A ground-state mean from energy bounds: a cluster–Ising model on a triangle

Each site has a spin ½ with Pauli matrices X, Y, Z, and a string is a product of these. Enclose ⟨O⟩ in any ground state, for
  (a) H = −3X₁Z₂Z₃ − 3Z₁X₂Z₃ − 2Z₁Z₂X₃ − 3X₁X₂ − 2X₁X₃ − 2X₂X₃
    O = X₁Z₂Z₃
  (b) H = −4X₁Z₂Z₃ − 4Z₁X₂Z₃ − 4Z₁Z₂X₃ − Z₁Z₂ − Z₁Z₃ − Z₂Z₃
    O = Z₁Z₂ + Z₁Z₃ + Z₂Z₃
  (c) H = −3X₁Z₂Z₃ − 3Z₁X₂Z₃ − 3Z₁Z₂X₃ − Z₁Z₂ − Z₁Z₃ − Z₂Z₃
    O = X₁Z₂Z₃
  (d) H = −2X₁Z₂Z₃ − 2Z₁X₂Z₃ − 2Z₁Z₂X₃ − X₁X₂ − X₁X₃ − X₂X₃
    O = Z₁Z₂X₃

Bounds are rounded outwards (lower ones down, upper ones up). Percentages come from the rounded numbers as printed.

(a) For an upper bound, take the state (unnormalized, with Z = 1 on ↑):
  |↑↑↓⟩ + |↑↓↑⟩ − |↑↓↓⟩ + |↓↑↑⟩ − |↓↑↓⟩ − |↓↓↑⟩ on sites 1, 2 and 3, with ⟨X₁X₂⟩ = ⟨X₁X₃⟩ = ⟨X₂X₃⟩ = ⟨X₁Z₂Z₃⟩ = ⟨Z₁X₂Z₃⟩ = ⟨Z₁Z₂X₃⟩ = 2/3
This gives ⟨H⟩ = −3·(2/3) − 3·(2/3) − 2·(2/3) − 3·(2/3) − 2·(2/3) − 2·(2/3) = −10.

If K = H + λO has ⟨K⟩ ≥ L in every state, then in a ground state λ⟨O⟩ is at least L minus the trial energy.

For λ = 3, K = −3Z₁X₂Z₃ − 2Z₁Z₂X₃ − 3X₁X₂ − 2X₁X₃ − 2X₂X₃. On any set of mutually anticommuting strings P, Σ⟨P⟩² ≤ 1, because the operator Σ⟨P⟩P has the mean Σ⟨P⟩² and squares to that same number. These inequalities can be added with weights. The weighted sets
  2 × {Z₁Z₂X₃, X₁X₃}
  1 × {Z₁Z₂X₃, X₂X₃}
  3 × {Z₁X₂Z₃, X₁X₂}
  1 × {Z₁X₂Z₃, X₂X₃}
add up to 4⟨Z₁X₂Z₃⟩² + 3⟨Z₁Z₂X₃⟩² + 3⟨X₁X₂⟩² + 2⟨X₁X₃⟩² + 2⟨X₂X₃⟩² ≤ 7. By Cauchy–Schwarz, with each squared coupling divided by its coefficient in that sum,
  ⟨K⟩² ≤ 7·(9/4 + 4/3 + 9/3 + 4/2 + 4/2) = 889/12,
so ⟨O⟩ ≥ (−√(889/12) + 10)/3 ≥ 0.464.

For λ = −4, K = −7X₁Z₂Z₃ − 3Z₁X₂Z₃ − 2Z₁Z₂X₃ − 3X₁X₂ − 2X₁X₃ − 2X₂X₃. The weighted sets
  2 × {Z₁Z₂X₃, X₁X₃}
  1 × {Z₁Z₂X₃, X₂X₃}
  4 × {Z₁X₂Z₃, X₂X₃}
  7 × {X₁Z₂Z₃, X₁X₂}
  3 × {X₁Z₂Z₃, X₁X₃}
add up to 10⟨X₁Z₂Z₃⟩² + 4⟨Z₁X₂Z₃⟩² + 3⟨Z₁Z₂X₃⟩² + 7⟨X₁X₂⟩² + 5⟨X₁X₃⟩² + 5⟨X₂X₃⟩² ≤ 17. By Cauchy–Schwarz,
  ⟨K⟩² ≤ 17·(49/10 + 9/4 + 4/3 + 9/7 + 4/5 + 4/5) = 16235/84,
so ⟨O⟩ ≤ (√(16235/84) − 10)/4 ≤ 0.976.

Hence 0.464 ≤ ⟨O⟩ ≤ 0.976, which is 26% of [−1, 1]. Numerically (uncertified) ⟨O⟩ ≈ 0.729.

(b) For an upper bound, take the state:
  4|↑↑↑⟩ + 3|↑↑↓⟩ + 3|↑↓↑⟩ − 3|↑↓↓⟩ + 3|↓↑↑⟩ − 3|↓↑↓⟩ − 3|↓↓↑⟩ − 4|↓↓↓⟩ on sites 1, 2 and 3, with ⟨Z₁Z₂⟩ = ⟨Z₁Z₃⟩ = ⟨Z₂Z₃⟩ = 7/43, ⟨X₁Z₂Z₃⟩ = ⟨Z₁X₂Z₃⟩ = ⟨Z₁Z₂X₃⟩ = 42/43
This gives ⟨H⟩ = −4·(42/43) − 4·(42/43) − 4·(42/43) − 7/43 − 7/43 − 7/43 = −525/43 ≤ −12.2093.

For λ = 1/2, K = −4X₁Z₂Z₃ − 4Z₁X₂Z₃ − 4Z₁Z₂X₃ − (1/2)Z₁Z₂ − (1/2)Z₁Z₃ − (1/2)Z₂Z₃. The weighted sets
  1 × {Z₁Z₂X₃, Z₁Z₃}
  1 × {Z₁X₂Z₃, Z₂Z₃}
  1 × {X₁Z₂Z₃, Z₁Z₂}
add up to ⟨X₁Z₂Z₃⟩² + ⟨Z₁X₂Z₃⟩² + ⟨Z₁Z₂X₃⟩² + ⟨Z₁Z₂⟩² + ⟨Z₁Z₃⟩² + ⟨Z₂Z₃⟩² ≤ 3. By Cauchy–Schwarz,
  ⟨K⟩² ≤ 3·(16 + 16 + 16 + (1/4)/1 + (1/4)/1 + (1/4)/1) = 585/4,
so ⟨O⟩ ≥ (−√(585/4) + 12.2093)/(1/2) ≥ 0.231.

For λ = −1, K = −4X₁Z₂Z₃ − 4Z₁X₂Z₃ − 4Z₁Z₂X₃ − 2Z₁Z₂ − 2Z₁Z₃ − 2Z₂Z₃. The weighted sets
  1 × {Z₁Z₂X₃, Z₁Z₃}
  1 × {Z₁X₂Z₃, Z₂Z₃}
  1 × {X₁Z₂Z₃, Z₁Z₂}
add up to ⟨X₁Z₂Z₃⟩² + ⟨Z₁X₂Z₃⟩² + ⟨Z₁Z₂X₃⟩² + ⟨Z₁Z₂⟩² + ⟨Z₁Z₃⟩² + ⟨Z₂Z₃⟩² ≤ 3. By Cauchy–Schwarz,
  ⟨K⟩² ≤ 3·(16 + 16 + 16 + 4 + 4 + 4) = 180,
so ⟨O⟩ ≤ (√180 − 12.2093) ≤ 1.208.

Hence 0.231 ≤ ⟨O⟩ ≤ 1.208, which is 16% of [−3, 3]. Numerically ⟨O⟩ ≈ 0.445.

(c) For an upper bound, take the state:
  3|↑↑↑⟩ + 2|↑↑↓⟩ + 2|↑↓↑⟩ − 2|↑↓↓⟩ + 2|↓↑↑⟩ − 2|↓↑↓⟩ − 2|↓↓↑⟩ − 3|↓↓↓⟩ on sites 1, 2 and 3, with ⟨Z₁Z₂⟩ = ⟨Z₁Z₃⟩ = ⟨Z₂Z₃⟩ = 5/21, ⟨X₁Z₂Z₃⟩ = ⟨Z₁X₂Z₃⟩ = ⟨Z₁Z₂X₃⟩ = 20/21
This gives ⟨H⟩ = −3·(20/21) − 3·(20/21) − 3·(20/21) − 5/21 − 5/21 − 5/21 = −65/7 ≤ −9.2857.

For λ = 3, K = −3Z₁X₂Z₃ − 3Z₁Z₂X₃ − Z₁Z₂ − Z₁Z₃ − Z₂Z₃. The weighted sets
  2 × {Z₁Z₂X₃, Z₁Z₃}
  2 × {Z₁X₂Z₃, Z₁Z₂}
  1 × {Z₁Z₂X₃, Z₂Z₃}
  1 × {Z₁X₂Z₃, Z₂Z₃}
add up to 3⟨Z₁X₂Z₃⟩² + 3⟨Z₁Z₂X₃⟩² + 2⟨Z₁Z₂⟩² + 2⟨Z₁Z₃⟩² + 2⟨Z₂Z₃⟩² ≤ 6. By Cauchy–Schwarz,
  ⟨K⟩² ≤ 6·(9/3 + 9/3 + 1/2 + 1/2 + 1/2) = 45,
so ⟨O⟩ ≥ (−√45 + 65/7)/3 ≥ 0.859.

From above we keep the trivial ⟨O⟩ ≤ 1.

Hence 0.859 ≤ ⟨O⟩ ≤ 1.000, which is 7.1% of [−1, 1]. Numerically ⟨O⟩ ≈ 0.963.

(d) For an upper bound, take the state:
  |↑↑↑⟩ + 2|↑↑↓⟩ + 2|↑↓↑⟩ − 2|↑↓↓⟩ + 2|↓↑↑⟩ − 2|↓↑↓⟩ − 2|↓↓↑⟩ − |↓↓↓⟩ on sites 1, 2 and 3, with ⟨X₁X₂⟩ = ⟨X₁X₃⟩ = ⟨X₂X₃⟩ = 4/13, ⟨X₁Z₂Z₃⟩ = ⟨Z₁X₂Z₃⟩ = ⟨Z₁Z₂X₃⟩ = 12/13
This gives ⟨H⟩ = −2·(12/13) − 2·(12/13) − 2·(12/13) − 4/13 − 4/13 − 4/13 = −84/13 ≤ −6.4615.

For λ = 2, K = −2X₁Z₂Z₃ − 2Z₁X₂Z₃ − X₁X₂ − X₁X₃ − X₂X₃. The weighted sets
  1 × {Z₁X₂Z₃, X₁X₂}
  2 × {Z₁X₂Z₃, X₂X₃}
  1 × {X₁Z₂Z₃, X₁X₂}
  2 × {X₁Z₂Z₃, X₁X₃}
add up to 3⟨X₁Z₂Z₃⟩² + 3⟨Z₁X₂Z₃⟩² + 2⟨X₁X₂⟩² + 2⟨X₁X₃⟩² + 2⟨X₂X₃⟩² ≤ 6. By Cauchy–Schwarz,
  ⟨K⟩² ≤ 6·(4/3 + 4/3 + 1/2 + 1/2 + 1/2) = 25,
so ⟨O⟩ ≥ (−√25 + 84/13)/2 ≥ 0.730.

For λ = −4, K = −2X₁Z₂Z₃ − 2Z₁X₂Z₃ − 6Z₁Z₂X₃ − X₁X₂ − X₁X₃ − X₂X₃. The weighted sets
  5 × {Z₁Z₂X₃, X₁X₃}
  4 × {Z₁Z₂X₃, X₂X₃}
  2 × {Z₁X₂Z₃, X₁X₂}
  1 × {Z₁X₂Z₃, X₂X₃}
  3 × {X₁Z₂Z₃, X₁X₂}
add up to 3⟨X₁Z₂Z₃⟩² + 3⟨Z₁X₂Z₃⟩² + 9⟨Z₁Z₂X₃⟩² + 5⟨X₁X₂⟩² + 5⟨X₁X₃⟩² + 5⟨X₂X₃⟩² ≤ 15. By Cauchy–Schwarz,
  ⟨K⟩² ≤ 15·(4/3 + 4/3 + 36/9 + 1/5 + 1/5 + 1/5) = 109,
so ⟨O⟩ ≤ (√109 − 84/13)/4 ≤ 0.995.

Hence 0.730 ≤ ⟨O⟩ ≤ 0.995, which is 13% of [−1, 1]. Numerically ⟨O⟩ ≈ 0.911.